Adsorbed layer on the Lieb lattice, with V₁, V₂, V₃′, ε_A and ε_B

The infinite Lieb lattice consists of the integer points (x, y) with no odd coordinate (type A) or one (type B), with metric R² = x² + y². Each site has an occupation n = 0 or 1, and H = Σ V nᵢnⱼ, counting each pair once, with couplings labelled by symmetry class. A particle also costs ε_A on type A and ε_B on type B. The particles model adatoms on the top (A) and bridge (B) sites of an fcc(100) face, ignoring any lower symmetry of the substrate.

class | R² | example | pairs per site
1 | 1 | (0,0) to (1,0), A–B | 4/3
2 | 2 | (1,0) to (0,1), B–B | 4/3
3′ | 4 | (−1,0) to (1,0), B–B, a site at its midpoint | 2/3

Bound the least energy per site E₀ at each coverage θ from 0 to 1, for (V₁, V₂, V₃′, ε_A, ε_B) = (20, 2, 5, 20, 0), (3, 1, 1, 0, 3), (10, 1, 1, 1, 0), (12, 1, 3, 1, 0), (10, 7, 2, 2, 0) and (6, 6, 5, 4, 0).

With spatial averages θ = ⟨n⟩ and P = ⟨nᵢnⱼ⟩, the energy per site is E = (4/3)V₁P₁ + (4/3)V₂P₂ + (2/3)V₃′P₃′ + (1/3)ε_A θ_A + (2/3)ε_B θ_B. An inequality that holds in every state of a small cluster can be averaged over all the cluster's symmetry images. That makes it a linear constraint on these moments in any configuration, periodic or not. Below, a, b, c, … are the values on a cluster's sites, in order, and brackets give the classes of their pairs. Coexisting domains of two structures attain the chord between their points (θ, E). Kanamori's method proves a chord to be E₀ by writing E minus the chord as a sum of nonnegative terms. Overall θ = (θ_A + 2θ_B)/3.

For (20, 2, 5, 20, 0), E = (20/3)θ_A + (80/3)P₁ + (8/3)P₂ + (10/3)P₃′. A search of periodic cells suggests these structures, with moments (θ_A, θ_B, P₁, P₂, P₃′):
I: the empty lattice; (0, 0, 0, 0, 0); θ = 0, E = 0
II: particles only at (1,0), with periods (2,2), (2,−2) (6-site √2×√2 cell); (0, 1/4, 0, 0, 0); θ = 1/6, E = 0
III: particles only where x − y ≡ 1 mod 4 (6-site √2×√2 cell); (0, 1/2, 0, 1/4, 0); θ = 1/3, E = 2/3
IV: particles only at (1,0), (0,1), (1,2), with periods (2,2), (2,−2) (6-site √2×√2 cell); (0, 3/4, 0, 1/2, 1/2); θ = 1/2, E = 3
V: vacancies on type A and particles on type B; (0, 1, 0, 1, 1); θ = 2/3, E = 6
VI: the full lattice; (1, 1, 1, 1, 1); θ = 1, E = 118/3

Chord I–II is exact, as E = (20/3)θ_A + (80/3)P₁ + (8/3)P₂ + (10/3)P₃′ ≥ 0.
On the square a (0,−1), b (−1,0), c (1,0), d (0,1) [types BBBB; ab, ac, bd, cd in class 2; ad, bc in 3′], the integer N = a+b+c+d has ⟨N⟩ = 4θ_B and ⟨N²⟩ = 4θ_B + 8P₂ + 4P₃′, so (N−1)(N−2) ≥ 0 gives L₁ = 1 − 4θ_B + 4P₂ + 2P₃′ ≥ 0.
Chord II–III is exact, as E − (4θ − 2/3) = (2/3)L₁ + (16/3)θ_A + (80/3)P₁ + 2P₃′ ≥ 0.
On (−1,0), (1,0) [types BB; in class 3′], L₂ = ⟨(1−a)(1−b)⟩ = 1 − 2θ_B + P₃′ ≥ 0.
On the sites of L₁, N = a+b+c+d has ⟨N⟩ = 4θ_B and ⟨N²⟩ = 4θ_B + 8P₂ + 4P₃′, so (N−2)(N−3) ≥ 0 gives L₃ = 3 − 8θ_B + 4P₂ + 2P₃′ ≥ 0.
Chord III–IV is exact, as E − (14θ − 4) = 2L₂ + (2/3)L₃ + 2θ_A + (80/3)P₁ ≥ 0.
On (1,0), (0,1) [types BB; in class 2], L₄ = ⟨(1−a)(1−b)⟩ = 1 − 2θ_B + P₂ ≥ 0.
Chord IV–V is exact, as E − (18θ − 6) = (10/3)L₂ + (8/3)L₄ + (2/3)θ_A + (80/3)P₁ ≥ 0.
On (0,0), (1,0) [types AB; in class 1], L₅ = ⟨(1−a)(1−b)⟩ = 1 − θ_A − θ_B + P₁ ≥ 0.
Chord V–VI is exact, as E − (100θ − 182/3) = (10/3)L₂ + (8/3)L₄ + (80/3)L₅ + 28(1 − θ_B) ≥ 0.

So at chemical potential μ the ground state has θ = 1/6 for 0 < μ < 4, θ = 1/3 for 4 < μ < 14, θ = 1/2 for 14 < μ < 18 and θ = 2/3 for 18 < μ < 100. A linear program at fixed θ also bounds E₀, starting from the range that the one-site moments leave each term alone (Fréchet's inequalities). The table gives its bound at the θ of II, III, IV and V as larger clusters are admitted, and the worst gap there, relative to the 350/27 by which V beats a random arrangement with the same θ, which has E = 512/27.

θ | 1/6 | 1/3 | 1/2 | 2/3 | gap
each term alone (Fréchet) | 0 | 0 | 3 | 6 | 5.1%
plus L on ≤ 4 sites | 0 | 2/3 | 3 | 6 | 0

For (3, 1, 1, 0, 3), E = 2θ_B + 4P₁ + (4/3)P₂ + (2/3)P₃′. The candidates are:
I: θ = 0, E = 0
VII: particles on type A and vacancies on type B; (1, 0, 0, 0, 0); θ = 1/3, E = 0
VIII: particles only at (0,0), (1,0), (0,2), with periods (2,2), (2,−2) (6-site √2×√2 cell); (1, 1/4, 1/4, 0, 0); θ = 1/2, E = 3/2
IX: vacancies only where x ≡ 1 mod 2 (3-site cell); (1, 1/2, 1/2, 0, 1/2); θ = 2/3, E = 10/3
X: vacancies only at (1,0), with periods (2,2), (2,−2) (6-site √2×√2 cell); (1, 3/4, 3/4, 1/2, 1/2); θ = 5/6, E = 11/2
VI: θ = 1, E = 8

Chord I–VII is exact, as E = 2θ_B + 4P₁ + (4/3)P₂ + (2/3)P₃′ ≥ 0.
On the right triangle a (0,0), b (1,0), c (0,1) [types ABB; ab, ac in 1; bc in 2], (a+b+c−1)(a+b+c−2) ≥ 0 gives L₆ = 1 − θ_A − 2θ_B + 2P₁ + P₂ ≥ 0.
Chord VII–VIII is exact, as E − (9θ − 3) = 2L₅ + L₆ + (1/3)P₂ + (2/3)P₃′ ≥ 0.
On the centred square a (0,−1), b (−1,0), c (0,0), d (1,0), e (0,1) [types BBABB; ac, bc, cd, ce in 1; ab, ad, be, de in 2; ae, bd in 3′], N = a+b+c+d+e has ⟨N⟩ = θ_A + 4θ_B and ⟨N²⟩ = θ_A + 4θ_B + 8P₁ + 8P₂ + 4P₃′, so (N−2)(N−3) ≥ 0 gives L₇ = 3 − 2θ_A − 8θ_B + 4P₁ + 4P₂ + 2P₃′ ≥ 0.
Chord VIII–IX is exact, as E − (11θ − 4) = (1/6)L₁ + (10/3)L₅ + (1/6)L₇ ≥ 0.
Chord IX–X is exact, as E − (13θ − 16/3) = (1/3)L₃ + 4L₅ + (1/3)(1 − θ_A) ≥ 0.
Chord X–VI is exact, as E − (15θ − 7) = (2/3)L₂ + (4/3)L₄ + 4L₅ + (1 − θ_A) ≥ 0.
So θ = 1/3 for 0 < μ < 9, θ = 1/2 for 9 < μ < 11, θ = 2/3 for 11 < μ < 13 and θ = 5/6 for 13 < μ < 15.

For (10, 1, 1, 1, 0), E = (1/3)θ_A + (40/3)P₁ + (4/3)P₂ + (2/3)P₃′. The candidates are:
I: θ = 0, E = 0
II: θ = 1/6, E = 0
XI: particles only where x ≡ 1 mod 2 (3-site cell); (0, 1/2, 0, 0, 1/2); θ = 1/3, E = 1/3
IV: θ = 1/2, E = 1
V: θ = 2/3, E = 2
VI: θ = 1, E = 47/3

Chord I–II is exact, as E = (1/3)θ_A + (40/3)P₁ + (4/3)P₂ + (2/3)P₃′ ≥ 0.
On the sites of L₇, N = a+b+c+d+e has ⟨N⟩ = θ_A + 4θ_B and ⟨N²⟩ = θ_A + 4θ_B + 8P₁ + 8P₂ + 4P₃′, so (N−1)(N−2) ≥ 0 gives L₈ = 1 − θ_A − 4θ_B + 4P₁ + 4P₂ + 2P₃′ ≥ 0.
Chord II–XI is exact, as E − (2θ − 1/3) = (1/3)L₈ + 12P₁ ≥ 0.
On the sites of L₇, N = a+b+2c+d+e has ⟨N⟩ = 2θ_A + 4θ_B and ⟨N²⟩ = 4θ_A + 4θ_B + 16P₁ + 8P₂ + 4P₃′, so (N−2)(N−3) ≥ 0 gives L₉ = 3 − 3θ_A − 8θ_B + 8P₁ + 4P₂ + 2P₃′ ≥ 0.
Chord XI–IV is exact, as E − (4θ − 1) = (1/3)L₉ + (32/3)P₁ ≥ 0.
On (−1,0), (0,0), (1,0) [types BAB; ab, bc in 1; ac in 3′], (a+b+c−1)(a+b+c−2) ≥ 0 gives L₁₀ = 1 − θ_A − 2θ_B + 2P₁ + P₃′ ≥ 0.
Chord IV–V is exact, as E − (6θ − 2) = (1/3)L₂ + (4/3)L₆ + (1/3)L₁₀ + 10P₁ ≥ 0.
Chord V–VI is exact, as E − (41θ − 76/3) = (2/3)L₂ + (4/3)L₄ + (40/3)L₅ + 10(1 − θ_B) ≥ 0.
So θ = 1/6 for 0 < μ < 2, θ = 1/3 for 2 < μ < 4, θ = 1/2 for 4 < μ < 6 and θ = 2/3 for 6 < μ < 41.

For (12, 1, 3, 1, 0), E = (1/3)θ_A + 16P₁ + (4/3)P₂ + 2P₃′. The candidates are:
I: θ = 0, E = 0
II: θ = 1/6, E = 0
VII: θ = 1/3, E = 1/3
IV: θ = 1/2, E = 5/3
V: θ = 2/3, E = 10/3
VI: θ = 1, E = 59/3

Chord I–II is exact, as E = (1/3)θ_A + 16P₁ + (4/3)P₂ + 2P₃′ ≥ 0.
Chord II–VII is exact, as E − (2θ − 1/3) = (1/3)L₈ + (44/3)P₁ + (4/3)P₃′ ≥ 0.
Chord VII–IV is exact, as E − (8θ − 7/3) = (1/3)L₉ + (4/3)L₁₀ + (32/3)P₁ ≥ 0.
Chord IV–V is exact, as E − (10θ − 10/3) = (4/3)L₆ + 2L₁₀ + (1/3)θ_A + (28/3)P₁ ≥ 0.
Chord V–VI is exact, as E − (49θ − 88/3) = 2L₂ + (4/3)L₄ + 16L₅ + 10(1 − θ_B) ≥ 0.
So θ = 1/6 for 0 < μ < 2, θ = 1/3 for 2 < μ < 8, θ = 1/2 for 8 < μ < 10 and θ = 2/3 for 10 < μ < 49.

For (10, 7, 2, 2, 0), E = (2/3)θ_A + (40/3)P₁ + (28/3)P₂ + (4/3)P₃′. The candidates are:
I: θ = 0, E = 0
II: θ = 1/6, E = 0
XI: θ = 1/3, E = 2/3
VIII: θ = 1/2, E = 4
IX: θ = 2/3, E = 8
X: θ = 5/6, E = 16
VI: θ = 1, E = 74/3

Chord I–II is exact, as E = (2/3)θ_A + (40/3)P₁ + (28/3)P₂ + (4/3)P₃′ ≥ 0.
Chord II–XI is exact, as E − (4θ − 2/3) = (2/3)L₈ + (32/3)P₁ + (20/3)P₂ ≥ 0.
Chord XI–VIII is exact, as E − (20θ − 6) = (16/3)L₆ + (2/3)L₈ + (4/3)P₂ ≥ 0.
Chord VIII–IX is exact, as E − (24θ − 8) = (2/3)L₁ + (4/3)L₅ + 6L₆ + (2/3)P₂ ≥ 0.
Chord IX–X is exact, as E − (48θ − 24) = (2/3)L₃ + (20/3)L₄ + (40/3)L₅ + 2(1 − θ_A) ≥ 0.
Chord X–VI is exact, as E − (52θ − 82/3) = (4/3)L₂ + (28/3)L₄ + (40/3)L₅ + (10/3)(1 − θ_A) ≥ 0.
So θ = 1/6 for 0 < μ < 4, θ = 1/3 for 4 < μ < 20, θ = 1/2 for 20 < μ < 24, θ = 2/3 for 24 < μ < 48 and θ = 5/6 for 48 < μ < 52.

For (6, 6, 5, 4, 0), E = (4/3)θ_A + 8P₁ + 8P₂ + (10/3)P₃′. The candidates are:
I: θ = 0, E = 0
II: θ = 1/6, E = 0
VII: θ = 1/3, E = 4/3
VIII: θ = 1/2, E = 10/3
IX: θ = 2/3, E = 7
X: θ = 5/6, E = 13
VI: θ = 1, E = 62/3

Chord I–II is exact, as E = (4/3)θ_A + 8P₁ + 8P₂ + (10/3)P₃′ ≥ 0.
Chord II–VII is exact, as E − (8θ − 4/3) = (4/3)L₈ + (8/3)P₁ + (8/3)P₂ + (2/3)P₃′ ≥ 0.
Chord VII–VIII is exact, as E − (12θ − 8/3) = (2/3)L₅ + (1/3)L₆ + (5/3)L₈ + P₂ ≥ 0.
Chord VIII–IX is exact, as E − (22θ − 23/3) = (4/3)L₁ + 4L₅ + (4/3)L₆ + (1/3)L₇ ≥ 0.
Chord IX–X is exact, as E − (36θ − 17) = (5/3)L₃ + (4/3)L₄ + 8L₅ + (8/3)(1 − θ_A) ≥ 0.
Chord X–VI is exact, as E − (46θ − 76/3) = (10/3)L₂ + 8L₄ + 8L₅ + 6(1 − θ_A) ≥ 0.
So θ = 1/6 for 0 < μ < 8, θ = 1/3 for 8 < μ < 12, θ = 1/2 for 12 < μ < 22, θ = 2/3 for 22 < μ < 36 and θ = 5/6 for 36 < μ < 46.

The searches whose results were kept took 0.2 s.